Contact forces on a line: energy bounds for AAAABB with masses 1 : 2

Particles on a continuous line, at zero total momentum, have H = Σpᵢ²/2mᵢ − Σgᵢⱼ δ(xᵢ − xⱼ), with ħ = 1, masses m_A = 1 and m_B = 2, and couplings g_AA = 3, g_AB = 2 and g_BB = 1. Like particles are bosons. Bound the bottom E of the spectrum of AAAABB, and test its stability.

Bounds given as decimals are rounded outwards (lower ones down, upper ones up), and decimal values of ε down. Percentages come from the printed numbers.

Pairs. If the kinetic energy is shared out as Σaᵢⱼpᵢⱼ², with pᵢⱼ conjugate to xᵢ − xⱼ, each attractive pair contributes at least −g²/4a. With μ the reduced mass, the naive a = 1/(10μ) drops the pairs' overall motion, and Hall and Post's a = (mᵢ + mⱼ)/(2μΣm) does not. Their optimized version also mixes spectators' momenta into each pᵢⱼ (particles are numbered alphabetically). Percentages are gaps to the best upper bound, relative to its size.
The attractive pairs AA, AB and BB get a = (1/5, 3/20, 1/10) and E ≥ 6 × (−45/4) + 8 × (−20/3) − 5/2 = −370/3 (115%), or a = (1/4, 9/32, 1/4) and E ≥ 6 × (−9) + 8 × (−32/9) − 1 = −751/9 (46%). With p₁₂ = (p₁ − p₂)/2, p₁₅ = (p₁ − p₅)/2 − (1/22)(p₂ + p₃ + p₄ + p₆) and p₅₆ = (p₅ − p₆)/2, the shares can be a = (0.35937, 0.23632, 0.10937), rounded down, and E ≥ −73.71 (29%).

Orderings. Cut space into the orderings of the particles, and split each contact's g into shares y and y′ for the two orderings that meet there. In one ordering, give the particles numbers u that step up by y from left to right. Completing the squares |∂ᵢΨ + 2mᵢuᵢΨ|², with Σmu shifted to 0, absorbs those shares and leaves the energy ε = −2[Σmu² − (Σmu)²/Σm], so E ≥ min ε. One choice is y = g/2. Another is Barta's, 2mᵢuᵢ = −∂ᵢ ln ψ for ψ = exp(−Σκᵢⱼ|xᵢ − xⱼ|) with κ = μg, and then ε is ψ's local energy. Mirror images are counted together.
Here κ = 3/2 (AA), 4/3 (AB) and 1 (BB).
ordering | ε for y = g/2 | 2mu from ψ | its ε
AAAABB | −72 | −43/6, −25/6, −7/6, 11/6, 13/3, 19/3 | −463/9
AAABAB | −1007/16 | −43/6, −25/6, −7/6, 5/3, 9/2, 19/3 | −503/9
AAABBA | −183/4 | −43/6, −25/6, −7/6, 5/3, 11/3, 43/6 | −583/9
AABAAB | −263/4 | −43/6, −25/6, −1, 3/2, 9/2, 19/3 | −503/9
AABABA | −727/16 | −43/6, −25/6, −1, 3/2, 11/3, 43/6 | −583/9
AABBAA | −37 | −43/6, −25/6, −1, 1, 25/6, 43/6 | −623/9
ABAAAB | −1287/16 | −43/6, −11/3, −3/2, 3/2, 9/2, 19/3 | −463/9
ABAABA | −57 | −43/6, −11/3, −3/2, 3/2, 11/3, 43/6 | −181/3
BAAAAB | −107 | −19/3, −9/2, −3/2, 3/2, 9/2, 19/3 | −383/9
Halving is limited by BAAAAB, where u = (0, 1, 5/2, 4, 11/2, 13/2) and E ≥ −2[138 − 26²/8] = −107 (87%). Barta's choice is limited by AABBAA, and gives E ≥ −623/9 (21%).

Best shares. Maximizing min ε, with y + y′ ≥ g at each contact, is a convex problem, whose solution is rounded here. The last column compares its multipliers with the orderings' probabilities in the best one-term trial state, each rounded so that they add up to 1.
ordering | y | ε | probability
AAAABB | 1.5, 1.5, 1.5, 0.438, 0.5 | −57.53 | 0.123 / 0.131
AAABAB | 1.5, 1.5, 1.006, 1.562, −0.118 | −57.55 | 0.129 / 0.131
AAABBA | 1.5, 1.5, 1.004, 0.5, 2.118 | −57.54 | 0.151 / 0.138
AABAAB | 1.5, 1.579, 0.994, 1.5, −0.132 | −57.53 | 0.127 / 0.131
AABABA | 1.5, 1.573, 0.996, 0.437, 2.132 | −57.52 | 0.152 / 0.138
AABBAA | 1.5, 1.563, 0.5, 1.563, 1.5 | −57.56 | 0.080 / 0.069
ABAAAB | 2.157, 0.421, 1.5, 1.5, −0.147 | −57.55 | 0.118 / 0.131
ABAABA | 2.147, 0.427, 1.5, 0.427, 2.147 | −57.53 | 0.071 / 0.069
BAAAAB | −0.157, 1.5, 1.5, 1.5, −0.157 | −57.55 | 0.049 / 0.062
So E ≥ −57.56, and with six decimals in y, E ≥ −57.54 (0.40%, 0.1 s).

Upper bounds. The state exp(−Σ c × gap between neighbours) is continuous if each rate c depends only on the two groups that the gap separates, and an ordering then has weight Π1/c, as does its mirror image.
Barta's ψ has c = 43/6 (A|AAABB), 19/3 (B|AAAAB), 34/3 (AA|AABB), 65/6 (AB|AAAB), 32/3 (BB|AAAA), 25/2 (AAA|ABB) and 37/3 (AAB|AAB), and the weighted mean of its ε gives E ≤ −56.75. Rates (6.9, 7.3, 11, 11, 11, 13, 13) give −56.83, and a sum of six such terms gives −57.31 (4.8 s).

Result. The same method bounds the fragments, whose energies are the break-up thresholds. For the whole cluster, −57.54 ≤ E ≤ −57.31. The thresholds obey E(AAAAB) ≥ −37.71, E(AAABB) ≥ −30.49, E(AAAA) + E(BB) ≥ −23.00 and E(AAAB) + E(AB) ≥ −19.28, and the rest are no lower than the last, so AAAABB is stable by at least 19.